13 repelling beads joined by 24 springs

Classical beads a to m move in a plane. Each of the springs ab, ad, aj, am, bc, bi, cd, cl, cm, de, ef, ej, el, fg, fk, fm, gh, gl, hi, hk, hm, ij, il, jk has the energy r²/2, and each of the 78 pairs of beads adds 1/r², r being their distance. Springs can cross. Enclose the lowest energy E₀.

Bounds are rounded outwards (lower ones down, upper ones up), the best c down, and energies in other dimensions up. Unless stated otherwise, gaps come from the printed bounds.

For any w > 0, 1/r² ≥ m(w) − wr²/2 with m = √(2w), and equality at w = 2/r⁴. Giving each pair a weight w leaves Σ m(w) plus a quadratic form in the positions, with the matrix Ω = L − L(w), where L is the springs' graph Laplacian and L(w) that of the weights. So Ω ⪰ 0 proves E₀ ≥ Σ m(w).

Equal weights. The degrees are 4, 3, 4, 3, 4, 4, 3, 4, 4, 4, 3, 4, 4, and det(λ − L) = λ(λ³ − 11λ² + 38λ − 41)²(λ³ − 13λ² + 48λ − 45)(λ³ − 13λ² + 52λ − 65). Its lowest nonzero root, 1.4312, must cover the eigenvalue 13w of L(w), so w = 0.11 (rounded down) and E₀ ≥ 36.58.

Paths. There are 24, 38, 16 pairs at graph distances D = 1, 2, 3. Try w = c/D⁴. By Cauchy–Schwarz a pair's r² is at most D times the sum of r² along a shortest path, so it loads each spring there by c/D³, shared equally among such paths. The loads, divided by c, are
am cm fm hm: 1 + (13/3)/8 + (16/7)/27 = 1.6263
aj cl ef hi: 1 + 4/8 + (12/7)/27 = 1.5635
bi de gl jk: 1 + 3/8 + (16/7)/27 = 1.4597
ej el ij il: 1 + 3/8 + (46/21)/27 = 1.4561
ab ad bc cd fg fk gh hk: 1 + (7/3)/8 + (37/21)/27 = 1.3569
Loads up to 1 keep Ω ⪰ 0, so c ≈ 0.6149. The unrounded c gives m ≈ 1.10895, 0.27724, 0.12322 and E₀ ≥ 39.12. Testing Ω directly allows c = 0.7596, for 43.48.

Free weights. E is convex in the Gram matrix of the beads, so its minimum in 12 dimensions is easy to find, and its unrounded distances give the best w, here rounded down.
pairs | D | r | w | m | r in 2D
ab ad bc cd fg fk gh hk | 1 | 1.363 | 0.58 | 1.0770 | 0.98–1.89
aj cl ef hi | 1 | 1.430 | 0.478 | 0.9778 | 1.19–1.65
am cm fm hm | 1 | 1.465 | 0.433 | 0.9306 | 1.38–2.03
bi de gl jk | 1 | 1.411 | 0.503 | 1.0030 | 1.47–1.93
ej el ij il | 1 | 1.435 | 0.471 | 0.9706 | 1.04–2.18
ac fh | 2 | 1.603 | 0.302 | 0.7772 | 1.11–2.31
ae ai ce ci fj fl hj hl | 2 | 1.873 | 0.162 | 0.5692 | 1.04–2.49
af ah cf ch | 2 | 2.335 | 0.0673 | 0.3669 | 2.29–3.33
ak bh cg df | 2 | 2.381 | 0.0622 | 0.3527 | 2.84–3.08
bd gk | 2 | 1.995 | 0.126 | 0.5020 | 1.06–2.59
bj bl dj dl eg ek gi ik | 2 | 2.055 | 0.112 | 0.4733 | 1.19–2.83
bm dm gm km | 2 | 1.956 | 0.136 | 0.5215 | 1.03–2.51
ei jl | 2 | 2.027 | 0.118 | 0.4858 | 1.53–2.99
em im jm lm | 2 | 1.909 | 0.15 | 0.5477 | 0.91–1.87
ag bf ck dh | 3 | 2.978 | 0.0254 | 0.2254 | 2.32–3.98
al cj eh fi | 3 | 2.301 | 0.0713 | 0.3776 | 1.03–3.22
be di gj kl | 3 | 2.456 | 0.0549 | 0.3314 | 1.35–3.20
bg bk dg dk | 3 | 3.003 | 0.0245 | 0.2214 | 2.97–4.01
Ω has the diagonal 1.01, 0.66, 1.01, 0.66, 1.135, 1.01, 0.66, 1.01, 1.135, 1.135, 0.66, 1.135, 1.124, and exact elimination finds only the positive pivots 1.01, 0.485, 0.740, 0.338, 0.698, 0.666, 0.399, 0.525, 0.02, 0.02, 0.006, 0.005. So E₀ ≥ 47.79. Weights of 14 digits (0.01 s) give 47.83, and with the best of 150 descents in 2D,
47.83 ≤ E₀ ≤ 57.13.

Relative to the upper bound, the gap is 36% with equal weights, 32% with paths, 24% with the best c and 16% with free weights. The relaxed optimum spans 4 dimensions (numerically), with Σx² = 11.2, 5.33, 5.33, 2.93 along its principal axes. The trial has Σx² = 19.7, 11.7. Of the gap, from unrounded values, 2.4% is the quadratic form Ω, and the tangents lose 97.6%, led by the rows of em (16.7%), ej (10.3%) and ae (9.6%). The best energies found in 1D (106.88) and in 3D (49.45) obey the same bound.